Ground-state bootstrap of a Kerr oscillator with two- and three-photon driving

A bosonic mode a has, with no cut-off on the number of quanta,
  H = a†²a² − 3a†a + 3(a†² + a²) + 0.5(a†³ + a³).
Bound its lowest eigenvalue E₀ on both sides.

Bounds, including derived ones, are rounded outwards (lower ones down, upper ones up). Widths and growth factors come from the printed numbers, and keep two significant digits.

Means are taken in a ground state, averaged over complex conjugation, so they are real. The equation of motion is
  [a, H] = 2a†a² + 1.5a†² + 6a† − 3a
For y(m, n) = ⟨a†ᵐaⁿ⟩, stationarity is the recursion
  2(m − n) y(m + 1, n + 1) − 1.5n y(m + 2, n − 1) + 1.5m y(m − 1, n + 2) − 6n y(m + 1, n − 1) + (m − n)(m + n − 4) y(m, n) + 6m y(m − 1, n + 1) − 1.5n(n − 1) y(m + 1, n − 2) + 1.5m(m − 1) y(m − 2, n + 1) − 3n(n − 1) y(m, n − 2) + 3m(m − 1) y(m − 2, n) − 0.5n(n − 2)(n − 1) y(m, n − 3) + 0.5m(m − 2)(m − 1) y(m − 3, n) = 0
Some of its first cases, as ⟨[O, H]⟩ = 0, are
  O = a: 2⟨a†a²⟩ + 1.5⟨a²⟩ + 3⟨a⟩ = 0
  O = a²: 4⟨a†a³⟩ + 3⟨a†a²⟩ − 4⟨a²⟩ + 12⟨a†a⟩ + 3⟨a⟩ + 6 = 0
  O = a†a²: 2⟨a†²a³⟩ − 1.5⟨a⁴⟩ + 3⟨a†a³⟩ − 6⟨a³⟩ + 11⟨a†a²⟩ + 3⟨a²⟩ + 6⟨a⟩ = 0
  O = a³: 6⟨a†a⁴⟩ + 4.5⟨a†²a²⟩ − 3⟨a³⟩ + 18⟨a†a²⟩ + 9⟨a†a⟩ + 18⟨a⟩ + 3 = 0
No operator lowers the ground energy, so ⟨O†[H, O]⟩ ≥ 0:
  O = a: −2⟨a†²a²⟩ − 1.5⟨a³⟩ − 6⟨a²⟩ + 3⟨a†a⟩ ≥ 0
  O = a†: 2⟨a†²a²⟩ + 1.5⟨a³⟩ + 6⟨a²⟩ + ⟨a†a⟩ − 3 ≥ 0
  O = a†a: −4.5⟨a³⟩ − 12⟨a²⟩ ≥ 0
  O = a²: −4⟨a†³a³⟩ − 3⟨a†a⁴⟩ − 12⟨a†a³⟩ + 4⟨a†²a²⟩ − 3⟨a³⟩ − 6⟨a²⟩ ≥ 0
  O = a†²: 4⟨a†³a³⟩ + 3⟨a†a⁴⟩ + 12⟨a†a³⟩ + 20⟨a†²a²⟩ + 9⟨a³⟩ + 30⟨a²⟩ + 8⟨a†a⟩ − 8 ≥ 0

For a short certificate, H equals −26.6 + v†Gv, where the positive pivots of G's Gaussian elimination show that it is a sum of squares:
  v = (a², a†a, a, a†, 1), G = [0.69, 0, −0.214, 0.5, 3.1; 0, 0.31, 0.12, 0.094, −1.93; −0.214, 0.12, 0.139, −0.1, −1.73; 0.5, 0.094, −0.1, 0.411, 1.636; 3.1, −1.93, −1.73, 1.636, 26.189], pivots ≈ 0.69, 0.31, 0.026, 0.0068, 0.21
So E₀ ≥ −26.6.

By themselves, squares O†O with O above degree 2 add nothing, since their leading terms can't cancel. They count in the rows that impose both ⟨O†O⟩ ≥ 0 and ⟨O†[H, O]⟩ ≥ 0. The table has the least and greatest ⟨H⟩ that the constraints allow, for all O up to a degree, from exactly checked semidefinite duals. The width between them is relative to 0.141, the best upper bound's gain over the best coherent state, whose energy is about −24.071.

constraints | free moments | lower | upper | width | seconds
squares only | 8 | −24.993 | none | — | 0.01
both, degree 2 | 8 | −24.835 | −10.208 | 100 | 0.03
both, degree 3 | 11 | −24.266 | −23.687 | 4.1 | 0.05
both, degree 4 | 14 | −24.21230 | −24.2048 | 0.053 | 0.09
both, degree 5 | 17 | −24.211907782 | −24.21145 | 0.0032 | 0.2
both, degree 6 | 20 | −24.211907755 | −24.21146 | 0.0032 | 0.4
both, degree 7 | 23 | −24.211907755 | −24.211907754 | 7.1×10⁻⁹ | 0.9

A trial state with 70 oscillator states gives E₀ ≤ −24.211907754. With constraints left out at degree 5, each bound's distance from the opposite end of the best interval, [−24.211907755, −24.211907754], grows by the factor in brackets:

restriction | lower | upper
O above degree 2 only annihilates | −24.259 (×1.7×10⁶) | −23.997 (×470)
O above degree 2 has at most one creation operator | −24.224 (×4.3×10⁵) | −24.2084 (×7.7)
⟨O†[H, O]⟩ ≥ 0 only to degree 4, stationarity kept | −24.2119110 (×120) | −24.21142 (×1.1)
⟨O†O⟩ only to degree 4 | −24.2119108 (×110) | −24.21145 (×1.0)

With ⟨H⟩ at most the trial state's energy, the constraints bound other means, beside uncertified values.

mean of | certified at degree 5 | an optimum with squares only
a†a | [5.31359, 5.31360] | 5.47
a†²a² | [27.90239, 27.90240] | 28.29
a† + a | [0.99772, 0.99773] | 1.14
a†² + a² | [−9.47513, −9.47512] | −9.36

The best coherent state, rounded to a = 0.5 + 2.2i, gives E₀ ≤ −24.036. The ratio ⟨a†²a²⟩/⟨a†a⟩² is in [0.9882, 0.9883], so the number distribution is narrower than Poisson's.